A one-dimensional cluster A₃BC with contact forces

The real line holds three bosons A of mass 1, one particle B of mass 1 and a fixed centre C. H = Σpᵢ²/2mᵢ + Σgᵢⱼδ(xᵢ − xⱼ) over ten pairs (ħ = 1), where g(AA) = 1, g(AB) = −2, g(AC) = −1 and g(BC) = −1. Is A₃BC stable, and where is the bottom E of its spectrum?

Decimal bounds, including those on the margin of stability, are rounded outwards (lower ones down, upper ones up). Percentages come from the printed bounds.

A pair of reduced mass μ has the cusp exp(−κ|x|), with κ = −μg: κ(AA) = −1 × 1/2 = −1/2, κ(AB) = 2 × 1/2 = 1, κ(AC) = 1 × 1 = 1 and κ(BC) = 1 × 1 = 1. So AB is bound at −½ × 1 × 2 = −1, AC is bound at −½ × 1 × 1 = −1/2 and BC is bound at −½ × 1 × 1 = −1/2.

Share each particle's kinetic energy equally among its attractive pairs (two for A, four for B), which then have reduced masses μ(AB) = 4/3, μ(AC) = 2 and μ(BC) = 4. Dropping the AA repulsion leaves E ≥ −Σμg²/2 = −13.

Barta: E is at least the least Hψ/ψ of any positive ψ. The product ψ of the ten cusps cancels every δ, and decays in each gap at the rate a = Σκ of the pairs spanning it. With vᵢ = −∂ᵢ ln ψ/mᵢ, the ten orderings up to reflection have
ordering | a | v | Hψ/ψ = −Σ½mv² | probability
AAABC | 1, 3, 6, 4 | −1, −2, −3, 2, 0 | −9 | 2/69
AAACB | 1, 3, 6, 4 | −1, −2, −3, 0, 4 | −15 | 2/69
AABAC | 1, 3, 3, 4 | −1, −2, 0, −1, 0 | −3 | 4/69
AABCA | 1, 3, 3, 1 | −1, −2, 0, 0, 1 | −3 | 16/69
AACAB | 1, 3, 3, 4 | −1, −2, 0, −1, 4 | −11 | 4/69
AACBA | 1, 3, 3, 1 | −1, −2, 0, 2, 1 | −5 | 16/69
ABAAC | 1, 3, 3, 4 | −1, −2, 0, −1, 0 | −3 | 4/69
ABACA | 1, 3, 3, 1 | −1, −2, 0, 0, 1 | −3 | 16/69
ACAAB | 1, 3, 3, 4 | −1, 0, 0, −1, 4 | −9 | 4/69
BAAAC | 4, 3, 3, 4 | −4, 1, 0, −1, 0 | −9 | 1/69
The least value, in AAACB, proves E ≥ −15. The probabilities go as 1/Πa, and averaging gives E ≤ −337/69 ≤ −4.8840.

The v need not be a gradient. Squaring ∂ᵢ + mᵢvᵢ proves E ≥ −max Σ½mv² whenever the separation speeds of two neighbours, before and after their exchange, add up to at least −2g: −2 for AA, 4 for AB, 2 for AC and 2 for BC. The centre C keeps v = 0. The optimum rounds to this, with v reversed and negated in mirror images.
ordering | v | Σ½mv²
AAABC | −0.79, −1.79, −2.79, 0.2, 0 | 5.82615
AAACB | −0.27, −1.27, −2.27, 0, 2.2 | 5.83935
AABAC | −1.63, −2.63, −1.37, −0.36, 0 | 5.79015
AABCA | −1.51, −2.51, −0.62, 0, 1.64 | 5.8271
AACAB | −0.57, −1.57, 0, −0.27, 2.96 | 5.81215
AACBA | −1.02, −2.02, 0, 1.38, 2.15 | 5.82385
ABAAC | −2.34, −2.38, 0.36, −0.64, 0 | 5.8396
ABACA | −2.32, −2.09, 0.02, 0, 1.36 | 5.80025
ACAAB | −0.93, 0, 0.43, −0.57, 3.2 | 5.80735
BAAAC | −3.11, 0.93, −0.07, −1.07, 0 | 5.8434
In AACBA, for instance, AA has 2 × (−1) = −2, AC has 2.02 − 0.02 = 2 with ACABA, CB has 1.38 + 0.62 = 2 with AABCA and BA has 0.77 + 3.23 = 4 with AACAB. Hence E ≥ −5.8434.

For an upper bound, let the rate in a gap depend freely on the two groups that it separates: a = 1.4 for A–A₂BC, 3.3 for B–A₃C, 4.6 for C–A₃B, 3.3 for A₂–ABC, 3.3 for AB–A₂C, 3.7 for AC–A₂B and 5.6 for BC–A₃.
ordering | probability, rounded to sum to 1 | v | Σ½mv² | contacts Σga
AAABC | 0.0384 | −1.4, −1.9, −2.3, 1, 0 | 5.930 | 1.4 + 3.3 − 11.2 − 4.6 = −11.1
AAACB | 0.0535 | −1.4, −1.9, −2.3, 0, 3.3 | 10.88 | 1.4 + 3.3 − 5.6 − 3.3 = −4.2
AABAC | 0.0581 | −1.4, −1.9, −0.4, −0.9, 0 | 3.270 | 1.4 − 6.6 − 7.4 − 4.6 = −17.2
AABCA | 0.1908 | −1.4, −1.9, −0.4, 0, 1.4 | 3.845 | 1.4 − 6.6 − 3.7 − 1.4 = −10.3
AACAB | 0.0908 | −1.4, −1.9, 0, 0, 3.3 | 8.230 | 1.4 − 3.3 − 3.3 − 6.6 = −11.8
AACBA | 0.2140 | −1.4, −1.9, 0, 1.9, 1.4 | 5.570 | 1.4 − 3.3 − 3.3 − 2.8 = −8
ABAAC | 0.0581 | −1.4, −1.9, −0.4, −0.9, 0 | 3.270 | −2.8 − 6.6 + 3.7 − 4.6 = −10.3
ABACA | 0.1908 | −1.4, −1.9, −0.4, 0, 1.4 | 3.845 | −2.8 − 6.6 − 3.7 − 1.4 = −14.5
ACAAB | 0.0809 | −1.4, 0, 0.4, 0, 3.3 | 6.505 | −1.4 − 3.7 + 3.3 − 6.6 = −8.4
BAAAC | 0.0246 | −3.3, 0, −0.4, −0.9, 0 | 5.930 | −6.6 + 3.3 + 3.7 − 4.6 = −4.2
The unrounded entries give E ≤ −5.2784, and sums of 3, 8 and 24 such functions, with identical particles told apart and then symmetrized, give −5.3847, −5.4256 and −5.4546 (2.7 s).

Against E ≤ −5.4546, relative gaps are 138% for shared kinetic energy, 175% for Barta and 6.7% for the unrounded v, whose bound is −5.8192 (30 ms). Dropping the AA repulsion lowers that to −8.006. Uncertified, the optimum's multipliers (and the trial state) give probability 0.202 (0.211) to AACBA, 0.140 (0.176) to ABACA and 0.154 (0.176) to AABCA, the trial state's three likeliest orderings, while ⟨δ⟩ is 0.49 (0.60) for AA, 1.25 (1.17) for AB, 1.24 (1.29) for AC and 1.88 (1.78) for BC.

The same bound on the fragments gives thresholds of at least −4.5496 for A + A₂BC, at least −2.7778 for A₂ + ABC, at least −2.4221 for C + A₃B, at least −2.3019 for AC + A₂B, at least −1.6945 for AB + A₂C, at least −0.7918 for B + A₃C and −1/2 for BC + A₃. So A₃BC is stable, by at least 0.9050, or about 17% of |E|.